Bounding an observable with 2-RDM conditions: 3 electrons in 6 orbitals of the Zn⁻ ion

The Zn⁻ ion. We keep 3 electrons in 6 localized ROHF/def2-TZVP orbitals of the doublet, and freeze the other 28. Filled in the mean field: 1 = s(Zn). Half filled: 2 = px(Zn). Empty: 3 = pz(Zn), 4 = py(Zn), 5 = outer s(Zn), 6 = outer sd(Zn). Outer orbitals lie beyond the valence shells.

H = Σ h_pq E_pq + ½ Σ (pq|rs)(E_pq E_rs − δ_qr E_ps), where E_pq = a_p†a_q + b_p†b_q, and a and b annihilate up and down electrons. Our bounds are for this finite model, defined by these rounded integrals, with h_pq = h_qp, (pq|rs) = (qp|rs) = (rs|pq) and all others zero. All energies are in millihartree.
h11 = −594, h22 = −371, h33 = −411, h44 = −411, h55 = −216, h66 = −162, h15 = −84, h16 = −42, h56 = −36
(11|11) = 293, (11|22) = 230, (11|33) = 273, (11|44) = 273, (11|55) = 257, (11|66) = 261, (22|22) = 217, (22|33) = 213, (22|44) = 213, (22|55) = 208, (22|66) = 234, (33|33) = 278, (33|44) = 247, (33|55) = 241, (33|66) = 241, (44|44) = 278, (44|55) = 241, (44|66) = 241, (55|55) = 236, (55|66) = 231, (66|66) = 266
(12|12) = 44, (13|13) = 61, (14|14) = 61, (15|15) = 37, (16|16) = 27, (23|23) = 12, (24|24) = 12, (25|25) = 12, (26|26) = 53, (34|34) = 16, (35|35) = 16, (36|36) = 17, (45|45) = 16, (46|46) = 17, (56|56) = 6
(11|15) = 55, (11|16) = 27, (11|56) = −4, (22|15) = 32, (22|16) = −5, (22|56) = −6, (33|15) = 39, (33|16) = 31, (33|56) = −4, (44|15) = 39, (44|16) = 31, (44|56) = −4, (55|15) = 42, (55|16) = 20, (55|56) = −5, (66|15) = 43, (66|16) = 2, (66|56) = −8
(12|25) = 6, (12|26) = −41, (13|35) = −7, (13|36) = 24, (14|45) = −7, (14|46) = 24, (15|16) = 6, (15|56) = 1, (16|56) = 4, (25|26) = −2, (35|36) = −2, (45|46) = −2

We want two-sided bounds on A = s6, the probability that outer sd(Zn) is singly occupied, in the lowest doublet. Which conditions matter for it? The variational 2-RDM (two-electron reduced density matrix) lower bound, or bootstrap, is a semidefinite program. Its unknowns are the one- and two-body moments (expectation values), and it minimizes ⟨H⟩ under conditions that the true state meets. The moments that it finds, the minimizer, need not be those of any state. They can be taken real, and averaged over spin rotations and the changes of orbitals' signs that leave H unchanged. For an open shell, averaging over rotations makes the program smaller but the bound weaker. We start with the sum rules ⟨N⟩ = 3, ⟨E_pq N⟩ = 3⟨E_pq⟩ and ⟨S²⟩ = ¾, and with ⟨O†O⟩ ≥ 0 for every O that removes two electrons (the P condition), adds two (Q) or moves one (G). To bound A, we minimize ⟨A⟩ or ⟨−A⟩ instead, with the ceiling ⟨H⟩ ≤ −876.49, which is just above the energy of CI in the configurations 210000, 012000, 010200, 110001, 010020 and 010002. We build several such CI states with the help of the exact eigenvector, and pick one with a small error. At each step we try further conditions, going on to larger ones, up to a limit, if none gains much. We shortlist them by their results, and from that list keep the cheapest that narrows the range at least two thirds as much as the best. Tables also give the gain in the energy bound.

For orbital 1, say, α1 = a1†a1, β1 = b1†b1, α1′ = 1 − α1, n1 = E11, m1 = 2 − n1, q1 = n1 − 1, S1 is its spin, and z1, s1 and d1 project on zero, single and double occupation. A configuration lists the number of electrons in each orbital. We compare with a trial state, here the lowest doublet eigenvector, at −876.758. Its main configurations, with their weights rounded down, are 210000 94.1%, 012000 2.2%, 010200 2.2%, 110001 1.0%, 010020 0.20%, 010002 0.09%. Numbers are computed in floating point unless they are called proved. Proved bounds are rounded outwards. Unproved energies and gains can be off by 1 in their last digit, as we round them so that they add up. Working uses the printed numbers, an expectation value given without working uses the unrounded moments, and a 0 may be a small number rounded.

The trial state has ⟨A⟩ = 0.0106. Adding λA to H, made Hermitian, would change its energy by λ⟨A⟩ − ½χλ² to second order, with χ = 0.0423 per hartree. So actual states with a small extra energy g can shift ⟨A⟩ by about √(2χg). P, Q and G bound the energy by −881.023, which is g = 4.533 below the ceiling, and that suggests a range of ±0.0196. Diagonalizing H + λA for all λ shows that actual doublet states within that g shift it by −0.0106 and +0.0285 at most.

Step 1. The range is 0.0000 to 0.0442, a width of 0.0442. We always look at the end that is further from the trial state's value. Here that is the upper end, the minimizer of ⟨−A⟩. We show a few of the moments, rounded, in units of 10⁻⁴. We mostly pick ones that differ a lot from the trial state's, or that A or a test below depends on.
moment | meaning | trial state | minimizer
n6 | electrons in outer sd(Zn) | 125 | 461
q2 | excess electrons in px(Zn) | 0 | −527
s2 | px(Zn) singly occupied | 10000 | 9464
s6 | outer sd(Zn) singly occupied | 106 | 442
z1 | s(Zn) empty | 481 | 690
E61 | an electron from s(Zn) to outer sd(Zn) | 214 | 298
E21E62 | electrons from s(Zn) to px(Zn) and from px(Zn) to outer sd(Zn) | 1123 | 2195
Against the trial state, the minimizer changes the terms of H that move no electrons by +18.06. Among the others, it saves most on moving an electron from s(Zn) to outer sd(Zn) (−9.73), then a pair from s(Zn) to pz(Zn) (−2.99), then a pair from s(Zn) to py(Zn) (−2.99).

In the first two steps we search separately for broken equations ⟨[H, E_pq]⟩ = 0, and may reserve a numbered test for one of them, even if other kinds of test promise more. To find the other numbered tests, we scan thousands of simple inequalities at the minimizer, and pick a few that it breaks, favouring short ones with a large estimated gain.

(1) An eigenstate's energy doesn't change to first order when outer sd(Zn) is rotated into outer s(Zn), so ⟨[H, E56]⟩ = 0. We write out the commutator's largest terms, with the moments as plain numbers, and add the others last.
⟨[H, E56]⟩ = ⟨−55 n6 + 6 E21E62 + 41 E21E52 − 6 E51² − 98 E65 + 10 E51E61 + 6 E61² + …⟩ = −55(0.0461) + 6(0.2195) + 41(0.0226) − 6(−0.0963) − 98(0.0054) + 10(−0.0371) + 6(−0.0594) + 0.3 ≈ −0.67, which is impossible.

(2) W = S1·S5 − 3 S1·S6 vanishes unless s(Zn) has an unpaired electron. If only orbital 5 has one too, W ≥ −¾, and if only 6 has, W ≥ −¾. If both have, W is −½ in the quartet and ½ ± ½√13 in the doublets. So, rounding down, W ≥ −(11/8) s1.
⟨(11/8) s1 + S1·S5 − 3 S1·S6⟩ = (11/8)(50) + 0 − 3(97) ≈ −222, which is impossible. The trial state gives 73.

Erdahl's T2 condition is ⟨O†O + OO†⟩ ≥ 0 for any sum O of products of a creator followed by two annihilators. The three-body terms cancel.
(3) This tests the amplitude for moving an electron from s(Zn) to outer sd(Zn) with the T2 operators u = b1†a1b2, v = b1†a2b6 and w = a6†a1a2, writing (u,v) for ⟨u†v + vu†⟩.
(u,u) = ⟨α1β1′β2 + α1′β1β2′⟩ = ⟨α1′ − α1′β1′ − α1′β2 + β1′β2⟩ = 715 − 690 − 271 + 285 = 39
(v,v) = ⟨β1′α2β6 + β1α2′β6′⟩ = ⟨1 − β1′ − α2 − β6 + β1′α2 + β1′β6 + α2β6⟩ = 10000 − 715 − 4737 − 230 + 271 + 94 + 197 = 4880
(w,w) = ⟨α1α2α6′ + α1′α2′α6⟩ = ⟨α2 − α1′α2 + α1′α6 − α2α6⟩ = 4737 − 285 + 94 − 22 = 4524
(u,v) = ⟨a2†b6†b2a1⟩ = 796
(u,w) = ⟨a6†b2†b1a2⟩ = 796
(v,w) = ⟨−a6†b6†b1a1⟩ = 297
For O = 6u − v − w, (O,O) = 36(39) + 4880 + 4524 − 12(796) − 12(796) + 2(297) = −7702, which is impossible. The trial state gives 2983.

T1 is like T2, but for products of three annihilators. Braces limit O to some orbitals. Three sets in braces give the orbitals for each of O's three factors. We can ask that a few orbitals have a positive reduced density matrix, with only the electron numbers and spins that the other orbitals can complete. Its higher moments are new unknowns, shared with any other condition on those orbitals. The Brillouin conditions are ⟨[H, E_pq]⟩ = 0, which holds in any eigenstate.
A condition's cost is its number of Lagrange multipliers: one for an equation or inequality, and r(r + 1)/2 for each spin block with r rows, which makes 2034 for P, Q and G.
To search for good orbitals for a type of condition, we estimate the gains of many choices for the end that we look at, solve with up to three of the most promising, and list the best for that end. Other candidates may just take the orbitals of a numbered test. In all we solve with 9 conditions, and list 7.
condition | cost | energy gain | least ⟨A⟩ | greatest ⟨A⟩ | width
(3) alone | 1 | 0.748 | 0.0000 | 0.0343 | 0.0343
(1) alone | 1 | 0.000 | 0.0000 | 0.0437 | 0.0437
Brillouin conditions | 15 | 0.000 | 0.0001 | 0.0435 | 0.0434
T1 on {1,2,3} | 37 | 0.000 | 0.0000 | 0.0442 | 0.0442
T2 on {1,6}†{2}{1,6} | 46 | 2.981 | 0.0023 | 0.0274 | 0.0251
density matrix of {1,5,6} | 70 | 0.004 | 0.0000 | 0.0418 | 0.0418
density matrices of {1,2,6} and {1,3,6} | 140 | 3.206 | 0.0026 | 0.0250 | 0.0224
The Brillouin conditions close 0% of the energy gap, and 2% of the range. We keep T2 on {1,6}†{2}{1,6}.

Step 2. We look at the upper end, the minimizer of ⟨−A⟩.
moment | meaning | trial state | minimizer
s2 | px(Zn) singly occupied | 10000 | 9429
s6 | outer sd(Zn) singly occupied | 106 | 274
S2·S3 | spin correlation of px(Zn) and pz(Zn) | 0 | 39
S3·S4 | spin correlation of pz(Zn) and py(Zn) | 0 | 39
E61 | an electron from s(Zn) to outer sd(Zn) | 214 | 311

(4) Let T = S3 + S4, the spin of pz(Zn) and py(Zn), and R = S − T. They must couple to spin ½, so T·S = ½(S² + T² − R²) is 0 if T² = 0, and otherwise has these ranges: T² = ¾, −¼ to ¾; T² = 2, −½ to 1. So T² − T·S ≥ 0.
⟨T·R⟩ = ⟨S1·S3 + S2·S3 + S3·S5 + S3·S6 + S1·S4 + S2·S4 + S4·S5 + S4·S6⟩ = 38 + 39 + 2 + (−3) + 38 + 39 + 2 + (−3) = 152
With T·S = T² + T·R, ⟨T² − T·S⟩ = ⟨−T·R⟩ = −152, which is impossible. The trial state gives 0.

(5) While py(Zn) holds one electron, the other orbitals have spin 0 or 1, to make ½ in all. Then S4·S = ½(S² + S4² − (S − S4)²) is ¾ or −¼. So S4·S ≤ ¾ s4.
⟨S4·S⟩ = ⟨¾ s4 + S1·S4 + S2·S4 + S3·S4 + S4·S5 + S4·S6⟩ = ¾(52) + 38 + 39 + 39 + 2 + (−3) = 154
⟨¾ s4 − S4·S⟩ = ¾(52) − 154 = −115, which is impossible. The trial state gives 0.

The stability condition is ⟨[O†, [H, O]]⟩ ≥ 0 for every combination O of the E_pq, which keeps N and S and so can't lower the energy.
We solve with 10 conditions, and list 7.
condition | cost | energy gain | least ⟨A⟩ | greatest ⟨A⟩ | width
(5) alone | 1 | 0.002 | 0.0023 | 0.0273 | 0.0250
(5) for every choice of orbitals | 6 | 0.227 | 0.0029 | 0.0256 | 0.0227
(4) for every choice of orbitals | 15 | 0.284 | 0.0029 | 0.0249 | 0.0220
Brillouin conditions | 15 | 0.016 | 0.0027 | 0.0271 | 0.0244
T1 on {1,2,3} | 37 | 0.000 | 0.0023 | 0.0274 | 0.0251
T2 on {1,3,4}†{1,4}{3,4} | 276 | 0.119 | 0.0024 | 0.0267 | 0.0243
stability condition | 666 | 0.000 | 0.0023 | 0.0274 | 0.0251
We keep (5) for every choice of orbitals.

Step 3. We look at the upper end, the minimizer of ⟨−A⟩.
moment | meaning | trial state | minimizer
s2 | px(Zn) singly occupied | 10000 | 9633
s6 | outer sd(Zn) singly occupied | 106 | 256
m1n6 | holes in s(Zn) times electrons in outer sd(Zn) | 147 | 368
n3n4 | electrons in pz(Zn) times electrons in py(Zn) | 0 | 266
E61 | an electron from s(Zn) to outer sd(Zn) | 214 | 257

(6) An orbital that is empty or doubly occupied acts as a spin ½ (Anderson's pseudospin), which adding a pair flips. W = ¼[(n3 − 1)(n4 − 1) + (E34² + E43²)] is a product of the pseudospins of pz(Zn) and py(Zn). It is ¼ or −¾ if neither is singly occupied, and otherwise 0. So W ≤ ¼(1 − s4).
⟨¼(1 − s4) − W⟩ = ⟨¼ n3 + ½ d4 − ¼ n3n4 − ½ E43²⟩ = ¼(649) + ½(250) − ¼(266) − ½(500) = −29.25, which is impossible. The trial state gives 0.

(7) X = β3 + β4 + β5 + α6 + β6 − α1′ takes integer values, so X(X − 1) ≥ 0.
⟨½X(X − 1)⟩ = ⟨α1′ − α1′β3 − α1′β4 − α1′β5 − α1′α6 − α1′β6 + β3β4 + β3β5 + β3α6 + β3β6 + β4β5 + β4α6 + β4β6 + β5α6 + β5β6 + α6β6⟩ = 638 − 284 − 284 − 29 − 77 − 107 + 59 + 4 + 13 + 4 + 4 + 13 + 4 + 3 + 0 + 13 = −26, which is impossible. The trial state gives 0.3.

T2′ extends T2 by letting each of its two squares add its own single annihilators, on any of the same orbitals, to O. Doublet or quartet limits O to that spin. A triangle inequality says that the probabilities of an occupation pattern on three spin orbitals and of its opposite have a nonnegative sum.
condition | cost | energy gain | least ⟨A⟩ | greatest ⟨A⟩ | width
(6) alone | 1 | 0.013 | 0.0029 | 0.0253 | 0.0224
(7) alone | 1 | 0.088 | 0.0030 | 0.0243 | 0.0213
density matrix of {3,4} | 14 | 0.088 | 0.0030 | 0.0243 | 0.0213
Brillouin conditions | 15 | 0.011 | 0.0032 | 0.0254 | 0.0222
T2′ on {3,4}†{1}{3,4} | 115 | 0.065 | 0.0029 | 0.0247 | 0.0218
doublet T2 on {3,4}†{1,3,4}{1,3,4} | 171 | 0.081 | 0.0029 | 0.0245 | 0.0216
density matrices of {1,3,4}, {2,3,4} and {3,4,5} | 210 | 0.420 | 0.0036 | 0.0218 | 0.0182
T1 on {1,3,4}{1,3,4}{3,4,5,6} | 379 | 0.000 | 0.0029 | 0.0256 | 0.0227
all triangle inequalities | 440 | 0.000 | 0.0029 | 0.0256 | 0.0227
We keep the density matrices of {1,3,4}, {2,3,4} and {3,4,5}.

For comparison, we add whole conditions to P, Q and G in place of ours.
condition | cost | energy gap | width | width with the Brillouin conditions too
all of T1 | 2695 | 3.188 | 0.0430 | 0.0424
all of T2′ | 30201 | 0.000 | 0.0095 | 0.0094

For the member of the multiplet with Sz = S, which S₊ annihilates, instead of the average over rotations, P, Q and G alone would cost 5772 and leave an energy gap of 0.000.

For the conditions that we kept, the Lagrange multipliers write A and −A as constants plus terms with nonnegative expectation values (sum-of-squares certificates, too long to print). Rounding them and the trial state, checking in exact arithmetic and rounding the result outwards proves 0.0036 ≤ ⟨A⟩ ≤ 0.0219.